Single positivity conditions for spinless fermions on a graph of five sites and six bonds

The c are fermion operators, and n = c†c. There are N particles. Enclose the lowest eigenvalue E₀ of
  H = 3n₁n₂ + 3n₁n₃ + 6n₂n₃ + 3n₂n₄ + 3n₃n₄ + 3n₄n₅ − (c†₁c₂ + c†₁c₃ + c†₂c₃ − c†₂c₄ + c†₃c₄ + c†₄c₅ + h.c.); N = 2

Bounds are rounded outwards (lower ones down, upper ones up). Percentages come from the rounded numbers as printed.

H is unchanged by complex conjugation. Average the ground state over the group that this generates, and write ≃ between operators that then have equal means. Then H ≃ −2c†₁c₂ − 2c†₁c₃ − 2c†₂c₃ + 2c†₂c₄ − 2c†₃c₄ − 2c†₄c₅ + 3n₁n₂ + 3n₁n₃ + 6n₂n₃ + 3n₂n₄ + 3n₃n₄ + 3n₄n₅. The aim is to write this as a constant plus positive multiples of operators P with ⟨P⟩ ≥ 0. Below, |A|² is A†A. The standard conditions D, Q and G are A†A for A made of cc, c†c† and c†c, while T1 and T2 are A†A + AA† for ccc and c†cc.

With inequalities on single sites and bonds, the operators are
  P₁ = 2 − Σn (mean 0)
  P₂ = n₁n₂ (D)
  P₃ = |n₁(1 − n₂) − c†₁c₂|² = n₁ + n₂ − 2n₁n₂ − (c†₁c₂ + h.c.) ≃ n₁ + n₂ − 2c†₁c₂ − 2n₁n₂
  P₄ = n₁n₃ (D)
  P₅ = |n₁(1 − n₃) − c†₁c₃|² = n₁ + n₃ − 2n₁n₃ − (c†₁c₃ + h.c.) ≃ n₁ + n₃ − 2c†₁c₃ − 2n₁n₃
  P₆ = n₂n₃ (D)
  P₇ = (1 − n₂)(1 − n₃) = 1 − n₂ − n₃ + n₂n₃ (Q)
  P₈ = |n₂(1 − n₃) − c†₂c₃|² = n₂ + n₃ − 2n₂n₃ − (c†₂c₃ + h.c.) ≃ n₂ + n₃ − 2c†₂c₃ − 2n₂n₃
  P₉ = n₂n₄ (D)
  P₁₀ = (1 − n₂)(1 − n₄) = 1 − n₂ − n₄ + n₂n₄ (Q)
  P₁₁ = |n₂(1 − n₄) + c†₂c₄|² = n₂ + n₄ − 2n₂n₄ + (c†₂c₄ + h.c.) ≃ n₂ + n₄ + 2c†₂c₄ − 2n₂n₄
  P₁₂ = n₃n₄ (D)
  P₁₃ = (1 − n₃)(1 − n₄) = 1 − n₃ − n₄ + n₃n₄ (Q)
  P₁₄ = |n₃(1 − n₄) − c†₃c₄|² = n₃ + n₄ − 2n₃n₄ − (c†₃c₄ + h.c.) ≃ n₃ + n₄ − 2c†₃c₄ − 2n₃n₄
  P₁₅ = n₄n₅ (D)
  P₁₆ = |n₄(1 − n₅) − 2c†₄c₅|² = n₄ + 4n₅ − 5n₄n₅ − (2c†₄c₅ + h.c.) ≃ n₄ + 4n₅ − 4c†₄c₅ − 5n₄n₅
Then 4H ≃ 8P₁ + 20P₂ + 4P₃ + 20P₄ + 4P₅ + 29P₆ + 3P₇ + 4P₈ + 19P₉ + P₁₀ + 4P₁₁ + 19P₁₂ + P₁₃ + 4P₁₄ + 22P₁₅ + 2P₁₆ − 21, so E₀ ≥ −21/4 = −5.25.

Allowing triangles too, the new operators are
  P₁₇ = (1 − n₄)(1 − n₅) = 1 − n₄ − n₅ + n₄n₅ (Q)
  P₁₈ = |n₄(1 − n₅) − c†₄c₅|² = n₄ + n₅ − 2n₄n₅ − (c†₄c₅ + h.c.) ≃ n₄ + n₅ − 2c†₄c₅ − 2n₄n₅
  P₁₉ = |2c₁ − c₂ − c₃|² = 4n₁ + n₂ + n₃ − (2c†₁c₂ + 2c†₁c₃ − c†₂c₃ + h.c.) ≃ 4n₁ + n₂ + n₃ − 4c†₁c₂ − 4c†₁c₃ + 2c†₂c₃
  P₂₀ = |2c₁ − c₂ − 2c₃|² = 4n₁ + n₂ + 4n₃ − (2c†₁c₂ + 4c†₁c₃ − 2c†₂c₃ + h.c.) ≃ 4n₁ + n₂ + 4n₃ − 4c†₁c₂ − 8c†₁c₃ + 4c†₂c₃
  P₂₁ = |2c₁ − 2c₂ − c₃|² = 4n₁ + 4n₂ + n₃ − (4c†₁c₂ + 2c†₁c₃ − 2c†₂c₃ + h.c.) ≃ 4n₁ + 4n₂ + n₃ − 8c†₁c₂ − 4c†₁c₃ + 4c†₂c₃
  P₂₂ = n₁n₂n₃ + (1 − n₁)(1 − n₂)(1 − n₃) = 1 − n₁ − n₂ − n₃ + n₁n₂ + n₁n₃ + n₂n₃ (T1)
  P₂₃ = |c₂ − c₃ + c₄|² = n₂ + n₃ + n₄ − (c†₂c₃ − c†₂c₄ + c†₃c₄ + h.c.) ≃ n₂ + n₃ + n₄ − 2c†₂c₃ + 2c†₂c₄ − 2c†₃c₄
  P₂₄ = |2c₂ − 2c₃ + c₄|² = 4n₂ + 4n₃ + n₄ − (4c†₂c₃ − 2c†₂c₄ + 2c†₃c₄ + h.c.) ≃ 4n₂ + 4n₃ + n₄ − 8c†₂c₃ + 4c†₂c₄ − 4c†₃c₄
  P₂₅ = n₂n₃n₄ + (1 − n₂)(1 − n₃)(1 − n₄) = 1 − n₂ − n₃ − n₄ + n₂n₃ + n₂n₄ + n₃n₄ (T1)
Then 10H ≃ 14P₂ + 14P₄ + 37P₆ + 23P₉ + 23P₁₂ + 40P₁₅ + 10P₁₇ + 10P₁₈ + 2P₁₉ + P₂₀ + P₂₁ + 16P₂₂ + 4P₂₃ + 3P₂₄ + 7P₂₅ − 33, so E₀ ≥ −33/10 = −3.3.

For an upper bound, take the state (unnormalized; a ket lists its sites' occupations, and its own creation operators stand in the order of those sites):
  |11000⟩ − |10100⟩ − 6|10010⟩ − 7|10001⟩ − |01100⟩ − 3|01010⟩ − 6|01001⟩ − 3|00110⟩ − 6|00101⟩ on sites 1, 2, 3, 4 and 5, with ⟨c†₁c₂⟩ = ⟨c†₁c₃⟩ = 61/178, ⟨c†₂c₃⟩ = 22/89, ⟨c†₂c₄⟩ = −9/178, ⟨c†₃c₄⟩ = ⟨n₂n₄⟩ = ⟨n₃n₄⟩ = 9/178, ⟨c†₄c₅⟩ = 39/89, ⟨n₁n₂⟩ = ⟨n₁n₃⟩ = ⟨n₂n₃⟩ = 1/178, ⟨n₄n₅⟩ = 0
This gives −4·(61/178) − 2·(22/89) + 2·(−9/178) − 2·(9/178) − 2·(39/89) = −262/89 from the hopping and 12·(1/178) + 6·(9/178) = 33/89 from the interaction. So ⟨H⟩ = −229/89 ≤ −2.5730.

Hence −3.3 ≤ E₀ ≤ −2.5730, a gap of 25% of the energy that the trial state gains by hopping (2.944). Numerically (uncertified) E₀ ≈ −2.5773, so the lower bound has over 99% of the slack.